Delsarte–Yudin and Cohn–Woo three-point bounds for 18 particles on the sphere S¹¹ with the Gaussian core exp(−3r²)

N = 18 classical particles lie on the unit sphere in ℝ¹², and r is the chord between two. The energy E sums exp(−3r²) over all 153 pairs, and E₀ is its minimum.

Bounds are rounded outwards (lower ones down, upper ones up). The percentages that pairs and triples leave or close come from the printed bounds.

With t = x·y = 1 − r²/2, a pair has f(t) = exp(6t − 6). The zonal polynomials of S¹¹ are P₁ = t, P₂ = (12t² − 1)/11, P₃ = (14t³ − 3t)/11, P₄ = (224t⁴ − 84t² + 3)/143, … By the addition theorem, each structure factor S_k = 1 + (1/9) Σ_pairs P_k(t) is a sum of squares. For h = Σ c_k P_k,
E = 162 c₀ − 9 h(1) + Σ_pairs (f − h) + 9 Σ_(k≥1) c_k S_k,
so E₀ ≥ 162 c₀ − 9 h(1) if h ≤ f and c₁, c₂, … ≥ 0.

Where should h touch f? The uniform moments are ⟨t^j⟩ = 0, 1/12, 0, … If S₁ to S_m vanished, a particle's 17 partners would have Σ t^j = 18⟨t^j⟩ − 1 = −1, 1/2, −1, … up to j = m. Rule m, the Gauss or Radau quadrature for these sums, puts w partners at each root t of a polynomial. As f's derivatives are nonnegative, its Hermite interpolant there is an h ≤ f. Each has c_k ≥ 0, and proves E₀ ≥ 9 Σ w f. The last column is the rule's own 1 + Σ w P_(m+1)(t), which no real configuration can make negative. All entries are calculated from the unrounded t and w.
m | polynomial | t (w) | f(t) | lower bound | S_(m+1)
1 | 17t + 1 | −1/17 (17) | 0.001742 | 0.2664 | −0.48
2 | (t + 1)(32t + 1) | −1 (0.48), −1/32 (16.52) | 6.144×10⁻⁶, 0.002055 | 0.3054 | 0.66
At m = 3, 10t² + 22t + 1 has a root outside (−1, 1). Rule 2 has S₄ = 1.8, S₅ = 0.46, S₆ = 1.4, S₇ = 0.54, S₈ = 1.5, and nothing negative up to k = 14, so by duality those degrees add nothing.

For an explicit h of degree 2, round the nodes to −1, −0.05, −0.05 (doubled where h is tangent). Calculated unrounded and shown to 6 decimals, f's divided differences are
order 0: 0.000006, 0.001836, 0.001836
order 1: 0.001926, 0.011018
order 2: 0.00957
h = 0.000006 + 0.001926(t + 1) + 0.00957(t + 1)(t + 0.05)
= 0.002411 + 0.011975t + 0.00957t²
= 0.003209 + 0.011975 P₁ + 0.008772 P₂.
Here f − h = (t + 1)(t + 0.05)² f⁽³⁾(ξ)/6 ≥ 0, h(1) = 0.023956 and E₀ ≥ 0.304.

Could real particles follow rule 2? Call its shells A, B. The polynomials ℓ_a = Σ ℓ_ak P_k that are 1 on shell a and 0 on the others are −0.0323 − 1.0323 P₁, 1.0323 + 1.0323 P₁. Sums of their products would be uniform averages, so a pair in shell c, at t, would carry 18 Σ ℓ_ak ℓ_bk P_k(t)/n_k − ℓ_a(1)δ_bc − ℓ_b(1)δ_ac triangles with the other sides a and b, where n_k = 1, 12 counts harmonics. The table uses the unrounded t and ℓ.
ab on c | Gram determinant | count
AA on A | −4 | 0.549
AB on A | −1.063 | −1.066
BB on A | −0.004 | 17.582
AA on B | −1.063 | −0.031
AB on B | −0.004 | 0.515
BB on B | 0.997 | 15.001
The count is negative for AB on A and AA on B. The count is positive, although a negative determinant forbids the triangle, for AA on A, BB on A and AB on B.

For three distinct particles x, y, z let u = x·y, v = x·z, p = y·z − uv and q = (1 − u²)(1 − v²). The zonal polynomials of the azimuths about x become Q₀ = 1, Q₁ = p, Q₂ = (11p² − q)/10, Q₃ = (13p³ − 3pq)/10, Q₄ = (65p⁴ − 26p²q + q²)/40, Q₅ = (17p⁵ − 10p³q + pq²)/8, … Averaged over triples, M_k[i, j] = 16⟨u^i v^j Q_k⟩ + ⟨u^(i+j) (1 − u²)^k⟩ is positive semidefinite, by the same addition theorem, and the Gram determinant requires q ≥ p². A semidefinite program adds this up to total degree D, and interval arithmetic verifies its bound.
D | moments | nearest shells t (w) with w > 0.06, uncertified | lower bound | seconds
4 | 10 | −1 (0.5), −0.35 (0.2), −0.03 (16.3) | 0.3095 | 0.1
6 | 22 | −0.94 (0.6), −0.06 (8.1), 0.0002 (8.3) | 0.3143 | 0.2
8 | 40 | −0.9 (0.6), −0.43 (0.1), −0.02 (16.2) | 0.31856 | 0.7
10 | 66 | −1 (0.1), −0.91 (0.5), −0.04 (11.1), 0.02 (5.3) | 0.32017 | 0.97
12 | 101 | −0.94 (0.5), −0.11 (1.2), −0.03 (13.7), 0.05 (1.5) | 0.32052 | 2.2
14 | 146 | −0.94 (0.6), −0.04 (12.2), 0.03 (4.2) | 0.32058 | 6.2

The best of 1000 numerical descents has, numerically, 2 kinds of site (10 + 8). Its pairs lie at t = −1 (×5), −1/7 (×28), 0 (×120), where f = 6.144×10⁻⁶, 0.001052, 0.002479. Its verified energy gives 0.32058 ≤ E₀ ≤ 0.32694. Pairs alone leave 6.6% of the upper bound. Triples close 19.0% of that at D = 4, 41.3% at D = 6, 61.1% at D = 8, 68.6% at D = 10, 70.2% at D = 12 and 70.5% at D = 14, leaving 1.9%.

At D = 8 the gain over pairs (uncertified) falls to 15% without M₁ and 26% without M₂. It stays above 95% without any one of q ≥ p², M₀, M₃ and M₄. At D = 14, S₁ to S₄ are 0.023, 0.062, 0.63, 1.8 in the relaxed optimum and 0, 0.13, 0.55, 1.9 in the trial. On the trial, the certificate's slack comes from M₂ (74%), M₀ (18%), penalized triangles (8%) and smaller terms (under 1%).